The dipole moment μ_z of nitrogen trifluoride from density matrices under an energy cap

Nitrogen trifluoride, NF₃, has three equal bonds from N, spaced evenly about the z axis at the polar angle ∠FNz, one of them in the yz plane. It has N–F = 1.37 Å and ∠FNz = 64°. Ĥ is the Coulomb Hamiltonian of 8 electrons (26 more are frozen) in 7 orbitals: 5e⁴ 1a₂² 6a₁² of Hartree–Fock (RHF) in cc-pVDZ, and the 3 virtual combinations closest to the STO-3G space. Its rounded integrals define a finite-basis problem, not the continuum one. Energies are in mEh, with totals counted from E(RHF) = −352.552 Eh. The Fock levels are 5e −680 (98% on F), 1a₂ −679 (100% on F), 6a₁ −555 (52% on N), 6e 307 (62% on N) and 7a₁ 320 (52% on F). Percentages are uncertified weights of orbitals on sets of like atoms and, below, of vectors in excitations i → a of the RHF determinant (only the largest are listed).

ψ is the lowest of 254 ¹A′ states (in Cs), and A is the dipole moment μ_z, Σqz over all charges q, about the centre of nuclear charge (in D). Operators are projected on these states. Enclose ⟨A⟩ in ψ by semidefinite programs over the 353 elements of the one- and two-electron density matrices, given the electron number N, the spin S and an upper bound U on the energy. Bounds are rounded outwards. Widths are taken from the printed bounds; other table entries, intermediate steps and diagnostics use unrounded values.

The one-electron matrix of A has the rounded eigenvalues −0.58, −0.46 (×2), −0.04, 1.56 (×2), 1.92, and the frozen electrons add −1.18. Filling the unrounded ones from either end with 4 pairs gives A₋ = −4.3 ≤ A ≤ A₊ = 8.9. Shell by shell, RHF gives −1.184 (frozen electrons) − 4×0.414 (5e) − 2×0.580 (1a₂) + 2×1.782 (6a₁) ≈ −0.4. Every state has ⟨O†O⟩ ≥ 0 for O ~ aa (D), a†a† (Q) and a†a (G), and ⟨O†O + OO†⟩ ≥ 0 for aaa (T1) and a†aa (T2). For O ~ a†a that keep its spin and spatial symmetry, the eigenstate ψ also obeys 9 Brillouin equations ⟨[Ĥ, O]⟩ = 0 (B) and, being the lowest, stability, ⟨[O†, [Ĥ, O]]⟩ ≥ 0 (St). So ⟨A⟩ lies between the extremes of A over all density matrices that pass these tests and have ⟨Ĥ⟩ ≤ U; no gap is needed. With U = −22.04, from full CI, verified dual solutions give these intervals, whose widths are in units of 0.0646, the distance from RHF's −0.4341 to the uncertified true −0.4987:
conditions | largest block | seconds | energy ≥ | ⟨A⟩ | width
D and occupations ≤ 2 | 16 | 0.43 | −2554 | [−4.3, 5.8] | 160
DQ | 16 | 0.59 | −90 | [−1.5, 0.9] | 37
DQG | 25 | 1.4 | −25.3 | [−0.65, −0.34] | 4.8
DQG + B | 25 | 1.2 | −25.3 | [−0.529, −0.446] | 1.3
DQG + T1 + T2 | 172 | 33 | −22.137 | [−0.525, −0.472] | 0.82
DQG + T1 + T2 + B | 172 | 31 | −22.137 | [−0.505, −0.491] | 0.22

B removes 73% of the DQG width. It cannot raise the energy bound, since the relaxed set is closed under orbital rotations. T1 and T2 take the distance from that bound to U from 3.26 to 0.097, for which a square-root law predicts a width of 0.31×√(0.097/3.26) ≈ 0.053; it is 0.053. Keeping occupations between 0 and 2, DQG + B gives [−0.55, −0.43] without D, [−0.56, −0.42] without Q and [−1.0, 0.8] without G.

On states of this N and S, with the squares O†O sorted by O's spin, the DQG certificates read, with rounded multipliers, A + 0.65 ⪰ 0.0249(U − Ĥ) + squares, whose mean in ψ includes 57% from singlet G, 18% from triplet G and 15% from singlet Q; and −0.34 − A ⪰ 0.0222(U − Ĥ) + squares, whose mean in ψ includes 53% from singlet G, 23% from triplet G and 15% from singlet Q. DQG's extreme one-electron density matrices (uncertified) differ most in:
element | of A | at the minimum | in ψ | at the maximum
6a₁–7a₁ | 0.51 | −0.144 | −0.045 | 0.035
5e–6e | 0.31 | −0.057 | −0.026 | 0.023
6a₁ | 1.78 | 1.968 | 1.982 | 1.983
7a₁ | 0.1 | 0.025 | 0.013 | 0.014
The minimum has |⟨[Ĥ, O]⟩| = 99 for the rotation of 6a₁ into 7a₁, and a violated doublet T2 condition, led by a†(6a₁) a(6e) a(6a₁). The maximum has |⟨[Ĥ, O]⟩| = 85 for the rotation of 6a₁ into 7a₁, and a violated doublet T2 condition, led by a†(6a₁) a(6e) a(6a₁).

Looser caps give these intervals, beside the extremes over genuine states under the same cap:
cap U | all ¹A′ states (uncertified) | DQG | DQG + B | DQG + B + St
none | – | [−4.3, 8.9] | [−4.0, 8.9] | [−2.5, 5.0]
0 (RHF) | [−0.93, −0.12] | [−0.96, −0.08] | [−0.64, −0.34] | [−0.64, −0.34]
−21.4 (CISD) | [−0.57, −0.43] | [−0.66, −0.32] | [−0.533, −0.441] | [−0.533, −0.441]
−22.04 (full CI) | [−0.507, −0.490] | [−0.65, −0.34] | [−0.529, −0.446] | [−0.529, −0.446]

Under the RHF and CISD caps, DQG + B gives a narrower interval than perfect knowledge of which density matrices belong to states would. With no cap, B and St leave 57% of DQG's interval, and B alone 98%. The RHF value, −0.4341, is first excluded by DQG + B, and DQG + T1 + T2 + B proves that correlation in this space lowers ⟨A⟩ by 0.056 to 0.071 D. ⟨A⟩ is negative, as DQG is the first to prove.